Two strictly correlated electrons in a double dot

In the continuous plane, the density ρ is a sum of normalized Gaussians ∝ exp(−a|r − R|²) with centres R on the z axis: weight 1 with a = 1 at z = 0 and weight 1 with a = 0.5 at z = 2.5. At distance d the two electrons repel with 1/d. V is the least mean repulsion of any plan, a joint distribution of their positions with density ρ.

Bounds on V are rounded outwards (lower ones down, upper ones up). Percentages come from the printed numbers.

Let s be the distance from the z axis. Each electron has ⟨z⟩ = 1.25, a variance of 2.31 in z, and ⟨s²⟩ = 0.750. The mean d² is at most about 4(2.31 + 0.750), which would need a fixed centre of mass. As 1/d is falling and convex in d², V ≥ 0.285, which misses by 11% of V (in percentages, the best upper bound below stands for V). Independent electrons would repel by 0.768 (uncertified).

Putting them on opposite sides of the axis keeps ρ and maximizes d² = (z − z′)² + (s + s′)², which leaves a transport problem in the half-plane of (z, s). On a mesh, a plan that pairs cells gives an upper bound. A bilinear Kantorovich potential with u(r) + u(r′) ≤ 1/d everywhere gives V ≥ ∫ρu. Both allow for the curvature of 1/d, at most 2/d³, inside the cells, and for the density beyond the mesh.
cells | V ≥ | V ≤ | gap/V | time
18×6 | 0.291 | 0.326 | 11% | 0.3 s
30×10 | 0.3141 | 0.3221 | 2.5% | 0.5 s
48×16 | 0.31872 | 0.32096 | 0.70% | 3 s
72×24 | 0.31973 | 0.32061 | 0.27% | 22 s
108×36 | 0.32008 | 0.32046 | 0.12% | 210 s

Moving the dots, with their shapes fixed (72×24 cells):
centres | V ≥ | V ≤
0, 0.625 | 0.4561 | 0.4581
0, 1.25 | 0.4176 | 0.4193
0, 3.75 | 0.2414 | 0.2419

The rest is uncertified, from the finest mesh. For an electron at a given z, the table has the density per unit length, the mean number to its left, its partner's mean position and distance, u on and off the axis, and half the Hartree potential on the axis, which an independent partner would give. Only the potentials' slopes are comparable.
z | per length | number to the left | partner's z | distance | u, s = 0 | u, s = 0.7 | ½v_H
−1 | 0.21 | 0.08 | 1.7 | 2.9 | 0.122 | 0.106 | 0.72
−0.5 | 0.44 | 0.24 | 2.2 | 3.0 | 0.178 | 0.160 | 0.97
0 | 0.58 | 0.51 | 2.7 | 3.1 | 0.227 | 0.207 | 1.11
0.5 | 0.49 | 0.78 | 3.0 | 3.3 | 0.270 | 0.245 | 1.08
1 | 0.34 | 0.99 | 2.6 | 3.4 | 0.305 | 0.269 | 0.96
1.5 | 0.30 | 1.14 | −0.5 | 2.8 | 0.270 | 0.237 | 0.88
2 | 0.36 | 1.31 | −0.4 | 3.0 | 0.210 | 0.188 | 0.86
2.5 | 0.40 | 1.50 | −0.2 | 3.1 | 0.155 | 0.139 | 0.84
3 | 0.35 | 1.69 | 0.1 | 3.2 | 0.104 | 0.092 | 0.76
3.5 | 0.24 | 1.84 | 0.4 | 3.4 | 0.058 | 0.048 | 0.64
4 | 0.13 | 1.93 | 0.6 | 3.6 | 0.015 | 0.008 | 0.51

The plan has a correlation coefficient of −0.60 along the axis and −0.72 across it. Its mean d² is 9.98698, against the limit of 12.2, and d has mean 3.14642 and spread 0.29. With 1.07 electrons below z = 1.25, both lie on one side of it with probability 0.07; the least possible is 0.07, and independence gives 0.50.